Eight strictly correlated electrons in a dome-shaped dot with a dome-shaped core

In the continuous plane, eight electrons have a density ρ that is the sum of a part ∝ (1 − r²/4)^(3/2) for r < 2, holding 2, and a part ∝ (1 − r²/36)^(3/2) for r < 6, holding 6. Pairs at distance d repel with w = 1/d. V is the least mean repulsion of any plan, a joint distribution of the 8 positions with density ρ.

Bounds on V and on integrals are rounded outwards (lower ones down, upper ones up), and percentages come from the printed numbers unless stated otherwise. The tangent's constant term is rounded down.

For a closed-form bound, project each position stereographically to a unit vector X in three dimensions, with r = 1.9 on the equator. Then 1/d = cc′/|X − X′| for c² = 3.8/(3.61 + r²). By its tangent in |X − X′|² near 1.5², 1/|X − X′| is at least 0.7037 + 0.2963 X·X′. The pair sums are squares of Σc and ΣcX less self-terms, and a mean square is at least the squared mean. With ∫ρc ≥ 5.357, ∫ρc² ≤ 3.932 and |∫ρcX| ≥ 0.53, this gives V ≥ ½[0.7037(5.357² − 3.932) + 0.2963(0.53² − 3.932)] ≥ 8.17.

Upper bounds. The mean number N(r) within r is 1, 2, … at r = 0.814, 1.23, 1.67, 2.32, 2.95, 3.58, 4.29. Cut ρ into 1600 thin annuli of equal weight, deal them into 200 equally likely configurations, optimize each one's angles and rotate it at random. Placing electrons at N(r) = t, 1 + t, 2 + t, … for 0 < t < 1 gives V ≤ 8.7373, the zigzag t, 2 − t, 2 + t, 4 − t, 4 + t, … gives 8.6784, and annealing the deal gives 8.6684 (4 s).

Lower bounds. Suppose w ≥ g = u(r) + u(r′) + Σ_{l≤L} K_l(r, r′) cos lθ at all radii and mutual angles θ, where each kernel K_l is positive semidefinite. Summed over all pairs and self-pairs, its term is a sum of squared multipole moments, which average at least those of ρ (zero for l > 0). So V ≥ 7∫ρu + ½∬ρρK₀ − ½Σ∫ρK_l(r, r). A semidefinite program finds g in 18 radial splines, and interval arithmetic checks it everywhere, lowering it slightly where needed. Gaps to the best plan are relative to its repulsion:
L | unknowns | V ≥ | gap | time | g at r = r′ = 2.3
0 | 171 | 6.8213 | 21% | 6 s | 0.217
1 | 342 | 8.2625 | 4.7% | 7 s | 0.303 + 0.111 cos θ
2 | 513 | 8.5876 | 0.93% | 6 s | 0.348 + 0.174 cos θ + 0.043 cos 2θ
3 | 684 | 8.6532 | 0.18% | 7 s | 0.371 + 0.208 cos θ + 0.066 cos 2θ + 0.016 cos 3θ
4 | 855 | 8.6537 | 0.17% | 12 s | 0.373 + 0.210 cos θ + 0.068 cos 2θ + 0.017 cos 3θ + 0.001 cos 4θ

So 8.6537 ≤ V ≤ 8.6684. What follows is uncertified. In the best plan, multipole fluctuations account for 4% of the unrounded gap (l = 0), 15% (l = 1), 6% (l = 2), 3% (l = 3) and 2% (l = 4). The rest is any other l, w − g on the plan's pairs, and discretization.

The bound's derivative approximates the Kantorovich potential v = δV/δρ; a trap −v would balance the repulsion. The last three columns are averages over the best plan, for an electron at r and for the count within r:
r | N(r) | ρ | v − v(5.2) | r² × outward force | distance to nearest neighbour | count's variance
0.35 | 0.20 | 0.51 | 2.33 | 0.04 | 1.5 | 0.16
0.62 | 0.61 | 0.47 | 2.21 | 0.20 | 1.5 | 0.24
0.97 | 1.36 | 0.39 | 2.00 | 0.62 | 1.5 | 0.23
1.3 | 2.17 | 0.30 | 1.77 | 1.18 | 1.6 | 0.34
1.6 | 2.85 | 0.20 | 1.56 | 1.74 | 1.7 | 0.19
2.1 | 3.67 | 0.11 | 1.23 | 2.79 | 1.9 | 0.38
2.6 | 4.43 | 0.097 | 0.941 | 3.69 | 2.2 | 0.27
3 | 5.08 | 0.086 | 0.740 | 4.31 | 2.5 | 0.68
3.5 | 5.88 | 0.071 | 0.522 | 4.93 | 2.8 | 0.11
4 | 6.62 | 0.055 | 0.337 | 5.41 | 3.1 | 0.67
4.7 | 7.44 | 0.032 | 0.125 | 5.91 | 3.6 | 0.37
5.2 | 7.81 | 0.016 | 0 | 6.20 | 3.9 | 0.22

How closely the rounded series for g follow w at r = r′ = 2.3:
θ | w | L = 1 | L = 2 | L = 4
15° | 1.665 | 0.410 | 0.553 | 0.647
30° | 0.840 | 0.399 | 0.520 | 0.588
45° | 0.568 | 0.381 | 0.471 | 0.508
60° | 0.435 | 0.359 | 0.414 | 0.427
75° | 0.357 | 0.332 | 0.356 | 0.357
90° | 0.307 | 0.303 | 0.305 | 0.306
105° | 0.274 | 0.274 | 0.266 | 0.272
120° | 0.251 | 0.248 | 0.240 | 0.251
150° | 0.225 | 0.207 | 0.219 | 0.225
180° | 0.217 | 0.192 | 0.217 | 0.215

Each program's dual is a relaxed pair distribution. In any plan 8 + 2⟨Σ_{i<j} cos lθ⟩ is a mean square, but these distributions need to keep it nonnegative only for l ≤ L:
l | L = 1 | L = 2 | L = 4 | plan
1 | 0.4 | 0.1 | 0.1 | 0.1
2 | −42 | 1.7 | 0.9 | 0.7
3 | 27 | −29 | 4 | 2.7
4 | 45 | 32 | 1.6 | 1.3
5 | −16 | 1.5 | 20 | 15
6 | −14 | 27 | 7 | 6

Some of the plan's configurations, as radii and angles from the outermost, with their repulsion before rounding:
5.2 at 0°, 4.4 at 179°, 3.3 at 266°, 2.2 at 53°, 1.9 at 127°, 1.6 at 324°, 1.3 at 216°, 0.25 at 60°: repulsion 8.55
4.8 at 0°, 4.4 at 162°, 3.0 at 82°, 2.4 at 298°, 2.3 at 223°, 1.3 at 24°, 1.2 at 136°, 0.43 at 268°: repulsion 8.65
4.6 at 0°, 4.2 at 154°, 2.9 at 78°, 2.6 at 295°, 2.4 at 218°, 1.2 at 18°, 1.1 at 133°, 0.56 at 263°: repulsion 8.69
4.5 at 0°, 4.1 at 147°, 2.7 at 292°, 2.7 at 74°, 2.6 at 213°, 1.1 at 12°, 1.0 at 132°, 0.67 at 258°: repulsion 8.71
3.8 at 0°, 3.6 at 115°, 3.6 at 287°, 3.3 at 187°, 1.8 at 57°, 1.4 at 239°, 0.85 at 334°, 0.77 at 140°: repulsion 8.77